Three proposed lower bounds for three attracting masses, 5, 7 and 7

In the 3D continuum (ħ = 1), three particles with masses 5, 7 and 7 have
H = p₁²/10 + p₂²/14 + p₃²/14 − 2/r₁₂ − 2/r₁₃ − 3/r₂₃.
E is the bottom of the spectrum at zero total momentum, with no exchange symmetry imposed.
Test these claims.
(a) The local energy of exp(−35r₁₂/12 − 35r₁₃/12 − 21r₂₃/4) is at least its value for a large triangle, where the 1/r terms vanish and no cosine exceeds 1: E ≥ (−35/6 − 35/6 − 63/4 − 245/36 − 35/4 − 35/4)/4.
(b) With reduced masses 35/12, 35/12 and 7/2, no pair can lie below its own ground state, so E ≥ −35/6 − 35/6 − 63/4.
(c) Give the pairs 12/19, 12/19 and 14/19 of their own relative kinetic energy, which divides their ground states by those numbers: E ≥ −(35/6)/(12/19) − (35/6)/(12/19) − (63/4)/(14/19).

Final and intermediate bounds are rounded outwards (lower ones down, upper ones up), with their coefficients rounded in the safe direction. Gaps come from the printed bounds.

1. A trial state. Any state's mean energy bounds E from above. Put r₁₂ = x + y, r₁₃ = x + z, r₂₃ = y + z, with volume r₁₂r₁₃r₂₃ dx dy dz. For the weight exp(−αx − βy − γz), let Π = αβγ. In units of 1/Π³, the overlap (the integral of 1) is 2(α + β + γ)(αβ + αγ + βγ) − 4Π, and the integral of 1/r₁₂ is 2α²β² + (α + β + γ)Π. By parts, ψ = e^(−F) has ⟨p²⟩ = ⟨∇²F⟩/2. Take ψ = exp(−3r₁₂/2 − 3r₁₃/2 − 5r₂₃/2).
ψ² has (α, β, γ) = (6, 8, 8), Π = 384 and overlap 2·22·160 − 4·384 = 5504. 1/r₁₂ gives 2·48² + 8448 = 13056, 1/r₁₃ gives 2·48² + 8448 = 13056 and 1/r₂₃ gives 2·64² + 8448 = 16640.
Then p₁² gives (3/2)·13056 + (3/2)·13056 = 39168, p₂² gives (3/2)·13056 + (5/2)·16640 = 61184 and p₃² gives (3/2)·13056 + (5/2)·16640 = 61184. The kinetic energy is 0.1·39168 + (1/14)·61184 + (1/14)·61184 = 443008/35 and the net attraction is 2·13056 + 2·13056 + 3·16640 = 102144.
Multiplying the exponents by λ gives ⟨H⟩ ≤ 2.2997λ² − 18.558λ. At λ ≈ 4.035, E ≤ −18.558²/(4·2.2997) ≤ −37.43.

2. A bound that holds. Each of these momenta is conjugate to its pair's separation, and is squared using p₁ + p₂ + p₃ = 0:
k₁₂ = 2p₁/3 − p₂/3, k₁₂² = 2p₁²/3 + p₂²/3 − 2p₃²/9
k₁₃ = 2p₁/3 − p₃/3, k₁₃² = 2p₁²/3 − 2p₂²/9 + p₃²/3
k₂₃ = p₂/2 − p₃/2, k₂₃² = −p₁²/4 + p₂²/2 + p₃²/2
The kinetic energy is at least 0.0976k₁₂² + 0.0976k₁₃² + 0.121k₂₃², term by term:
p₁²: (2/3)·0.0976 + (2/3)·0.0976 − (1/4)·0.121 ≤ 0.1
p₂²: (1/3)·0.0976 − (2/9)·0.0976 + (1/2)·0.121 ≤ 1/14
p₃²: −(2/9)·0.0976 + (1/3)·0.0976 + (1/2)·0.121 ≤ 1/14
As ak² − g/r ≥ −g²/(4a), E ≥ −(2·4/0.0976 + 9/0.121)/4 ≥ −39.09.

3. The claims.
(a) comes to −12.94 (rounded down), and is false: the trial state lies at least 24.49 below it. Those exponents are half the cusp values, so −1/r₁₂ − 1/r₁₃ − 3/(2r₂₃) is left over and the local energy has no lower bound.
(b) comes to −27.42 (rounded down), and is false: the trial state lies at least 10.01 below it. At zero total momentum the pairs' kinetic energies add up to the total only with the weights (mᵢ + mⱼ)/19, which are 12/19, 12/19 and 14/19.
(c) comes to −39.85 (rounded down), and is sound. At zero total momentum the pairs' kinetic energies add up to the total with the weights (mᵢ + mⱼ)/19, which are 12/19, 12/19 and 14/19.

Result: −39.09 ≤ E ≤ −37.43. Relative to the trial state's total binding, 37.43, the gaps are 4.4% (shared kinetic energy) and 6.5% (claim (c)).